Four charged spinless bosons on a sphere around a monopole

Four charged spinless bosons move on a continuous sphere of radius R = 0.2 bohr, pierced evenly by four flux quanta (all Landau levels, no Zeeman term). In units of R and ħ²/mR², and with kinetic momenta π, H = Σ½πᵢ² + ΣV over six pairs, with V = 0.2/r along the chord r. E is the lowest level with L = 5.

Bounds are rounded outwards (lower ones down, upper ones up). Gaps come from the printed numbers.

Shells l = 2, 3, 4, 5, … have energies 1, 4, 8, 13, … This symmetry first occurs in the configuration (2)⁴, and has 1, 4, 5, 4, 6, 13, 6, … multiplets at kinetic energies 4, 7, 10, 11, 13, 14, 16, … So r ≤ 2 gives E ≥ 4 + 6 × 0.1 = 4.6.

In Legendre polynomials 1/r = ΣPₖ and r = 4/3 − (4/5)P₁ − (4/21)P₂ − (4/45)P₃ − (4/77)P₄ − … By exchange symmetry and angular momentum J, that state and the first of some other symmetries have these numbers of pairs.
pair | J | ⟨1/r⟩ = ⟨P₀⟩ + ⟨P₁⟩ + … | ⟨r⟩ | L = 5 | L = 6 | L = 8 | L = 0
(2)², symmetric | 0 | 1 − 2/3 + 2/7 − 1/14 + 1/126 = 5/9 | 20/11 | 0 | 0 | 0 | 14/5
(2)², symmetric | 2 | 1 − 1/3 − 3/49 + 2/49 + 1/441 = 286/441 | 2600/1617 | 3 | 15/7 | 0 | 8/7
(2)², symmetric | 4 | 1 + 4/9 + 4/49 + 1/196 + 1/15876 ≈ 1.5312 | 0.96177 | 3 | 27/7 | 6 | 72/35
For L = 5, first order is 4 + 0.2 × (1.9456 + 4.5936), so E ≤ 5.308. Bazley's V ≥ Π(ΠV⁻¹Π)⁻¹Π, with Π projecting on this configuration, puts 1/⟨r⟩ for ⟨1/r⟩, giving 4 + 0.2 × (1.8658 + 3.1192) ≈ 4.997. The untouched levels start at 7, so E ≥ 4.997.

Projecting V + c on all products under a kinetic cut leaves the others above cut − 6c. For example 1/(V + 4.2) ≈ 0.228 − 0.00907P₁ − 0.00817P₂ − 0.00746P₃ − … Against Rayleigh–Ritz there, relative to the Coulomb shift 1.27:
cut | multiplets | c | lower | upper | gap | time
10 | 5 | 0.7 | 5.169 | 5.282 | 8.9% | 20 ms
14 | 20 | 1.4 | 5.205 | 5.276 | 5.6% | 60 ms
19 | 60 | 2.2 | 5.224 | 5.273 | 3.9% | 0.14 s
25 | 143 | 3.2 | 5.234 | 5.271 | 2.9% | 0.46 s
31 | 297 | 4.2 | 5.240 | 5.271 | 2.4% | 2.3 s
At the last cut c = 0 would give 5.190. Altogether 5.240 ≤ E ≤ 5.271. In the trial state's main configurations, the projected (and trial) state has weight 0.992 (0.991) in (2)⁴ and 0.007 (0.008) in (2)³(3), and its pairs average P₁ ≈ 0.030 (0.028), P₂ ≈ −0.009 (−0.011) and P₃ ≈ 0.016 (0.015).

The same method encloses those other symmetries' lowest levels.
symmetry | first in | first order | lowest level | against E
L = 6 | (2)⁴ | 4 + 0.2 × (1.3897 + 5.9061) ≈ 5.459 | [5.372, 5.418] | 0.101 to 0.178 above
L = 8 | (2)⁴ | 4 + 0.2 × (9.1872) ≈ 5.837 | [5.685, 5.743] | 0.414 to 0.503 above
L = 0 | (2)⁴ | 4 + 0.2 × (1.5556 + 0.7412 + 3.1499) ≈ 5.089 | [5.042, 5.073] | 0.167 to 0.229 below